Lowest level of an octomino with repulsive and attractive walls

· A B ·
· C D E
F G H ·

In the union of these 8 unit squares, a particle has the energy ∫|∇ψ|² + ∮αψ², so that ∂ψ/∂n + αψ = 0 on the boundary. Here α = −0.5 along the bottom of FGH; and α = 2 on every other wall. Bound the lowest eigenvalue λ, in the continuum, and decide its sign. How does λ respond to a change of one wall?

Bounds are rounded outwards (lower ones down, upper ones up). Gaps come from the printed numbers.

A constant ψ gives λ ≤ (2×11 − 0.5×3)/8 = 41/16. Along a straight run of squares, the energy per unit probability is at least the lowest level of an interval with the same length and end coefficients.

direction | runs | length | α at the ends | level ≥
along x | AB | 2 | 2, 2 | 1.159
along x | CDE, FGH | 3 | 2, 2 | 0.631
along y | ACG, BDH | 3 | −0.5, 2 | −0.214
along y | E | 1 | 2, 2 | 2.960
along y | F | 1 | −0.5, 2 | 0.330

No square's two runs are cheaper than C's, so slicing gives λ ≥ 0.417.

From above, try a piecewise bilinear ψ with these corner values:

 ·  1  1  1  ·
 ·  2  5  3  1
 2  7 11  4  0
 7 18 19  8  ·

Summed over A to H, ∫|∇ψ|² = (60 + 64 + 256 + 220 + 58 + 804 + 588 + 718)/6 = 1384/3 and ∫ψ² = (210 + 256 + 1534 + 1294 + 172 + 2994 + 7098 + 4324)/36 = 8941/18. The integral of ψ² is 701 where α = −0.5 and 123 where α = 2. So λ ≤ 6423/8941 ≤ 0.7184.

Hersch's method gives each shared edge its own number p, and adds p∫ψ² over that edge to the energy on one side and −p∫ψ² on the other, which changes nothing in total. Each square then separates into intervals with these Robin coefficients at their ends (α at walls), and λ is at least the lowest square's level. The table gives each interval's two coefficients and its ground state, with rounded constants and coordinates measured within the square, and adds up the exact levels, each rounded down.

square | x ends: ground state | y ends: ground state | level ≥
A | (2, −0.03): sin(1.06x + 0.49) | (−0.89, 2): sinh(0.702(1−y) + 0.37) | 1.116 − 0.494 = 0.622
B | (0.03, 2): sin(1.10(1−x) + 0.50) | (−0.92, 2): sinh(0.751(1−y) + 0.39) | 1.202 − 0.565 = 0.637
C | (2, 0.14): sin(1.16x + 0.53) | (−0.86, 0.89): sinh(0.853(1−y) + 1.9) | 1.353 − 0.729 = 0.624
D | (−0.14, 1.55): sin(0.893(1−x) + 0.52) | (−0.58, 0.92): sinh(0.417(1−y) + 0.49) | 0.796 − 0.175 = 0.621
E | (−1.55, 2): sinh(1.53(1−x) + 1.0) | (2, 2): cos(1.72y − 0.86) | −2.344 + 2.960 = 0.616
F | (2, −0.52): sin(0.541x + 0.26) | (−0.5, 2): sin(0.575(1−y) + 0.28) | 0.292 + 0.330 = 0.622
G | (0.52, 0.22): cos(0.824x − 0.56) | (−0.5, 0.86): sinh(0.250(1−y) + 0.30) | 0.678 − 0.063 = 0.615
H | (−0.22, 2): sin(0.907(1−x) + 0.43) | (−0.5, 0.58): sinh(0.452(1−y) + 1.0) | 0.822 − 0.205 = 0.617

Hence λ ≥ 0.615, set by G. Subdividing tightens this. Each row below uses the optimal p on its grid for the lower bound, and Rayleigh–Ritz with piecewise biquadratic functions for the upper one. The best trial state's kinetic energy is 0.886. Graded parts grow as 1:3:5:… from both ends.

parts per side | numbers p | functions | lower | upper | gap/kinetic energy | time
1 | 9 | 47 | 0.619 | 0.635 | 1.8% | 5 ms
2 equal | 50 | 157 | 0.6264 | 0.6323 | 0.67% | 10 ms
4 graded | 228 | 569 | 0.6300 | 0.6317 | 0.19% | 20 ms
8 graded | 968 | 2161 | 0.63117 | 0.63162 | 0.051% | 60 ms
16 graded | 3984 | 8417 | 0.63148 | 0.63160 | 0.014% | 0.2 s

The attraction is too weak to pull λ below zero, which slicing is the first to prove.

With a single wall changed, the same two methods give these enclosures of λ, for seven of the ten walls.

wall | α | lower | upper
bottom of FGH | −0.5 → 0 | 1.145 | 1.146
bottom of E | 2 → 0 | 0.6068 | 0.6071
top of E | 2 → 0 | 0.6164 | 0.6168
left of F | 2 → 0 | 0.3691 | 0.3694
right of E | 2 → 0 | 0.6270 | 0.6273
right of B | 2 → 0 | 0.6115 | 0.6119
left of AC | 2 → 0 | 0.4565 | 0.4570